Four particles with an exponential well: the lowest level of each permutation symmetry

Four particles of equal mass move in the three-dimensional continuum at zero total momentum, with H = Σpᵢ²/2m + Σv(rᵢⱼ) over 6 pairs and v(r) = −12 exp(−r). Units are ħ = m = 1. Functions of their positions are sorted by Young diagrams, from the symmetric [4] to the antisymmetric [1,1,1,1]. Bound the bottom E of the spectrum for each diagram. Which orderings follow?

Bounds and ranges are rounded outwards (lower ends down, upper ends up). Gaps come from the printed numbers.

Pairs. At zero total momentum H is the sum over pairs of ap² + v with a = 2/4 (Hall–Post), so an even pair is above that operator's lowest even level, and an odd pair above its lowest odd one (0 if there is none). These are at least −4.323 and −1.994. On average, even pairs outnumber odd ones by the diagram's content, Σ(column − row).
Stars. H is also half the sum, over each choice of a central particle, of the others moving independently around it in ap² + v with a = 1/3 (Lévy-Leblond). They must fill its levels as if each column of the diagram were one kind of fermion. Let Fₙ be the sum of the lowest n states; labels such as 1p count the levels within a partial wave. A column of length n then contributes [(4 − n)Fₙ + nFₙ₋₁]/2. The lowest states are at or above −5.073 (1s) and −2.825 (1p ×3).
diagram | content | even, odd pairs | pairs: E ≥
[4] | 6 | 6, 0 | −25.94
[3,1] | 2 | 4, 2 | −21.28
[2,2] | 0 | 3, 3 | −18.96
[2,1,1] | −2 | 2, 4 | −16.63
[1,1,1,1] | −6 | 0, 6 | −11.97
Stars beat pairs for none of these; for [1,1,1,1] they give 2 F₃ ≥ −21.45.

Upper bounds come from one determinant for each column, a product that has exactly that symmetry because the columns fill nested sets of oscillator orbitals, the lowest being exp(−r²/2s), filled in the order x, y, z, xx, xy, xz, yy, …. With Q quanta, their internal kinetic energy is (Q + 4.5)/2s, and their potential energy is a sum of Talmi integrals Iₖ, the means of v in the densities r²ᵏ exp(−r²/2s). As v is concave in r², any tangent α + λr² lies above it, and that solvable problem bounds E from the same side (envelope theory). The gap to the best lower bound is relative to the size of the lower bound.
diagram | Q | ⟨V⟩ | s | E ≤ | envelope: E ≤ | gap
[4] | 0 | 6I₀ | 0.195 | −25.58 | −22.03 | 1.4%
[3,1] | 1 | 4I₀ + 2I₁ | 0.229 | −20.62 | −16.84 | 3.1%
[2,2] | 2 | (11/4)I₀ + (5/2)I₁ + (3/4)I₂ | 0.266 | −16.32 | −12.42 | 14%
[2,1,1] | 2 | 2I₀ + 4I₁ | 0.264 | −15.95 | −12.42 | 4.1%
[1,1,1,1] | 3 | 6I₁ | 0.302 | −11.52 | −8.66 | 3.8%

What follows. The bounds order 9 of the 10 pairs of diagrams, through chains of these steps: [4] is below [3,1]; [3,1] is below [2,2] and [2,1,1]; [2,2] and [2,1,1] are below [1,1,1,1]. The step from [4] to [3,1] costs between 4.3 and 5.4.